Ground state of 12 particles with the Riesz repulsion 1/r² in a 3D harmonic trap

12 identical classical particles move in 3 dimensions, each with the energy U = ρ²/2 at distance ρ from the centre. Each of the 66 pairs adds v = 1/r², with r the straight-line distance. Enclose the lowest energy E₀ over all configurations.

Bounds are rounded outwards (lower ones down, upper ones up). Gaps come from the printed bounds.

The tangent in r² at r = 2.22 gives v ≥ 0.40581 − 0.041171r² (rounded outwards). As Σ_pairs r² ≤ 12 Σρ², each particle is left with U − 0.494052ρ² ≥ 0, and E₀ ≥ 26.78.

The best of 600 numerical descents (point group Ih), with its particles grouped by ρ, and with distances and energies from the unrounded positions:
particles | ρ | nearest r | ΣU | Σv within
12 | 1.597 | 1.679 | 15.2971 | 15.2971
The total, verified and rounded up, gives E₀ ≤ 30.5942.

Let K(x, x′) = Σ_m K_m(ρ, ρ′) P_m(cos γ), with Legendre polynomials of the angle γ at the centre. If each K_m is a positive semidefinite form in a few functions of ρ, then Σ_ij K, with i = j included, is a sum of squares. Subtracting it and sharing the one-body terms among the pairs gives E₀ ≥ 66 min [v − 2K(x, x′) + W(x) + W(x′)] with W = [U − K(x, x)]/11. With functions adapted to the trial configuration above, a semidefinite program picks K at sampled positions, and the minimum is then bounded rigorously on small cells, and far out by the growth of U. Its dual, the relaxed optimum, is a pair distribution that no configuration need have. The table gives its (uncertified) particle count and mean ρ. Gaps are relative to 12a|v′(a)| = 8.50, with a = 1.68 the median nearest distance.
functions for m = 0, 1, … | relaxed optimum | lower bound | gap | seconds
3 1 1 | 12 at 1.46 | 28.38 | 26% | 5.6
4 2 1 1 | 12 at 1.53 | 29.937 | 7.7% | 7.1
4 2 2 1 1 1 | 12 at 1.58 | 30.426 | 2.0% | 7.8
5 3 3 2 2 1 1 1 | 12 at 1.55 | 30.5849 | 0.11% | 10
5 4 3 3 2 2 2 1 1 0 1 | 12 at 1.55 | 30.5851 | 0.11% | 11

A harmonic costs nothing on a thin shell where its own sum vanishes. On the trial's largest row, the unrounded angles give Σ_ij P_m(cos γ) = 0, 0, 0, 0, 0, 63.36, 0, 0, 0, 18.97 for m = 1 to 10. Of the best kernel's gap of 0.0091 (with shares from unrounded values), 1% is the trial's Σ_ij K. Passing from sampled positions to whole cells loses 16%, and the rest is pairs above the minimum.

In all, 30.5851 ≤ E₀ ≤ 30.5942, a gap of 0.11% against the tangent's 45%.